Moment hierarchy for the transverse-field Ising ferromagnet on the anisotropic kagome lattice, J = (−1, −0.5), h = 2.5

Spins 1/2 with Pauli matrices X, Y, Z sit on the infinite anisotropic kagome lattice. Its 2D cell has three sites (A, B1, B2), and B1(0,1) is B1 shifted by (0,1) cells. Each cell's six bonds form two symmetry classes:
class 1, J₁ = −1: A–B1, A–B1(0,1), A–B2, A–B2(−1,1) (making a connected net)
class 2, J₂ = −0.5: B1–B2, B1–B2(−1,0) (making chains)
H = Σ J ZᵢZⱼ − h Σ Xᵢ counts each bond once, with h = 2.5. Bound the ground-state energy per site, e.

Bounds and proved ranges are rounded outwards (lower ends down, upper ends up). Gaps and percentages come from the printed numbers.

Let z₁, z₂ be the means of ⟨ZZ⟩ over each class and x(A), x(B) those of ⟨X⟩ over each letter's sites. Then e = −(4/3)z₁ − (1/3)z₂ − (5/6)x(A) − (5/3)x(B). Squares give a first bound. Products are symmetrized, so that anticommuting strings cancel, and a string outside H is bounded by ±1.
Call A site 0 and B1, B2, B1(0,1), B2(−1,1) sites 1 to 4, with T₁ = Z₀Z₁+Z₀Z₂+Z₀Z₃+Z₀Z₄ and T₂ = X₀. For V = −1.22 + 0.19 T₁ + T₂,
  0 ≤ V² = 1.4884 − 0.4636 T₁ − 2.44 T₂ + 0.0361 T₁² + 0.38 T₁T₂ + T₂².
On average T₁ = 4z₁, T₂ = x(A), T₁² ≤ 12 + 4z₂, T₁T₂ = 0 and T₂² = 1, so −1.8544 z₁ + 0.1444 z₂ − 2.44 x(A) ≥ −2.9216.
Call B1 site 0 and A, A(0,−1), B2, B2(−1,0) sites 1 to 4, with T₁ = Z₀Z₁+Z₀Z₂, T₂ = Z₀Z₃+Z₀Z₄ and T₃ = X₀. For V = −1.2 + 0.23 T₁ + 0.11 T₂ + T₃,
  0 ≤ V² = 1.44 − 0.552 T₁ − 0.264 T₂ − 2.4 T₃ + 0.0529 T₁² + 0.0506 T₁T₂ + 0.46 T₁T₃ + 0.0121 T₂² + 0.22 T₂T₃ + T₃².
On average T₁ = 2z₁, T₂ = 2z₂, T₃ = x(B), T₁² ≤ 4, T₁T₂ ≤ 2 + 2z₁, T₁T₃ = 0, T₂² ≤ 4, T₂T₃ = 0 and T₃² = 1, so −1.0028 z₁ − 0.528 z₂ − 2.4 x(B) ≥ −2.8012.
Multiplying by 0.3415 and 25/36 and adding gives e ≥ −2.94301 + R, with the remainder R = −0.00367 z₁ − 0.01598 z₂ − 0.00008 x(A) (rounded away from zero). Since z₁ ≤ 1, z₂ ≤ 1 and x(A) ≤ 1, R ≥ −0.01973. So e ≥ −2.9628.

Any state bounds e from above. These repeat a unit along the given cell vectors, perhaps with commuting or disjoint gates on top, so that interval arithmetic can evaluate them on the infinite lattice.
optimized unit | repeated by | e ≤
three unentangled spins | (1,0) (0,1) | −2.6099
three spins with 6 commuting gates exp(−iθSᶻSᶻ), one a bond, in local axes | (1,0) (0,1) | −2.6650
one 12-site cluster | (2,0) (0,2) | −2.6522
one 12-site cluster joined by two 4-site gates | (2,0) (0,2) | −2.6754

The matrix ⟨P†Q⟩ over any list of operators is positive semidefinite in every state. A ground state averaged over symmetries keeps its energy, so entries can be equated under translations and 4 point operations, and many vanish or coincide by spin symmetries and time reversal. Optimizing over the remaining entries, or moments, is a semidefinite program, whose dual certificate is verified in interval arithmetic. Lists are centred on A and B1, with 1 included, and reach is the sum of an operator's sites' distances from the centre, in bonds. For example, with A, B1, B2, B1(0,1) as sites 0 to 3, the matrix's real part includes
P \ Q | Z₀ | Z₁ | Z₂ | Z₃ | iY₀
Z₀ | 1 | z₁ | z₁ | z₁ | x(A)
Z₁ | z₁ | 1 | z₂ | ⟨Z₁Z₃⟩ | 0
Z₂ | z₁ | z₂ | 1 | ⟨Z₂Z₃⟩ | 0
Z₃ | z₁ | ⟨Z₁Z₃⟩ | ⟨Z₂Z₃⟩ | 1 | 0
iY₀ | x(A) | 0 | 0 | 0 | 1

rung | operators added (how many at each centre) | moments | e ≥ | relative gap to −2.6754 | uncertified z₁, z₂, x(A), x(B) | seconds
1 | X, Y, Z to reach 1 (15+15); H's own bond strings to reach 1 (4+4) | 31 | −2.7819 | 4.0% | 0.46, 0.39, 0.79, 0.83 | <0.1
2 | X, Y, Z to reach 2 (39+39); H's own bond strings to reach 3 (14+14) | 157 | −2.7236 | 1.8% | 0.42, 0.35, 0.79, 0.83 | <0.1
3 | other Pauli strings on bonds to reach 2 (48+48) | 428 | −2.7067 | 1.2% | 0.37, 0.31, 0.82, 0.86 | 0.2
4 | products of spins two steps apart to reach 2 (108+108) | 1115 | −2.7021 | 1.0% | 0.35, 0.29, 0.83, 0.87 | 1
5 | three-spin products to reach 2 (162+162) | 1293 | −2.7009 | 0.95% | 0.35, 0.28, 0.83, 0.87 | 3
6 | X, Y, Z to reach 4 (135+135); H's own bond strings to reach 4 (18+18); other Pauli strings on bonds to reach 3 (112+112) | 6332 | −2.6873 | 0.44% | 0.32, 0.26, 0.84, 0.88 | 53
Three-spin products live on connected triples.

Starting from rung 5's −2.7009, each group of operators is either dropped or extended by one shell, and the extensions' gains were used to choose rung 6:
operators | e ≥ if dropped | next reach (how many) | moments | e ≥ if extended
X, Y, Z | −2.7010 | 3 (81+81) | 2870 | −2.6912
H's own bond strings | −2.7012 | 4 (18+18) | 1484 | −2.7009
other Pauli strings on bonds | −2.7013 | 3 (112+112) | 2790 | −2.6996
products of spins two steps apart | −2.7027 | 3 (180+180) | 3083 | −2.6999
three-spin products | −2.7021 | not run | – | –
Dropping products of spins two steps apart costs most, 0.0018 or 7.1% of that rung's gap. Of the extensions that were run, that of X, Y, Z gains most, 0.0097 or 38% of that rung's gap. Adding other Pauli strings on bonds gained 0.0169 at first, but only 0.0004 of that is lost by dropping them now.

Rung 6 raises the −2.9628 worked out above to −2.6873, with a separate certificate that isn't printed. So −2.6873 ≤ e ≤ −2.6754, which is 0.0655 to 0.0774 below the unentangled state's −2.6099. Quantum Monte Carlo on 972 sites at temperature 1/10 gives an uncertified −2.6810 ± 0.0007. Minimizing and maximizing a mean under rung 5 and e ≤ −2.6754 bounds it too.
symmetry-averaged mean | rung 6, uncertified | best trial state | proved range
z₁ | 0.324 | 0.312 | 0.195 to 0.520
z₂ | 0.255 | 0.244 | 0.100 to 0.477
x(A) | 0.842 | 0.846 | not run
x(B) | 0.881 | 0.884 | 0.746 to 0.954
ZZ on A–B1(1,0) (2 steps) | 0.189 | not run | 0.013 to 0.470
ZZ on A–A(0,1) (2 steps) | 0.221 | not run | 0.028 to 0.546
ZZ on A–A(1,0) (3 steps) | 0.186 | not run | −0.103 to 0.571
ZZ on A–B1(−1,0) (3 steps) | 0.157 | not run | not run
ZZ on A–A(1,1) (4 steps) | 0.168 | not run | not run

At other values of h, rung 5 and a state with commuting gates, its repeating unit and angles chosen afresh for each row, give these bounds, beside the rung's uncertified means:
h | e ≥ | e ≤ | relative gap | z₁ | z₂ | x(A) | x(B) | ZZ on A–B1(1,0)
1 | −1.8209 | −1.8202 | 0.038% | 0.91 | 0.89 | 0.27 | 0.34 | 0.91
1.5 | −2.0196 | −2.0146 | 0.25% | 0.78 | 0.74 | 0.43 | 0.51 | 0.77
2 | −2.3118 | −2.2926 | 0.84% | 0.58 | 0.52 | 0.64 | 0.71 | 0.53
3 | −3.1507 | −3.1332 | 0.56% | 0.23 | 0.17 | 0.91 | 0.94 | 0.10
3.5 | −3.6231 | −3.6139 | 0.25% | 0.18 | 0.12 | 0.95 | 0.96 | 0.05
4.5 | −4.5915 | −4.5880 | 0.076% | 0.13 | 0.08 | 0.97 | 0.98 | 0.02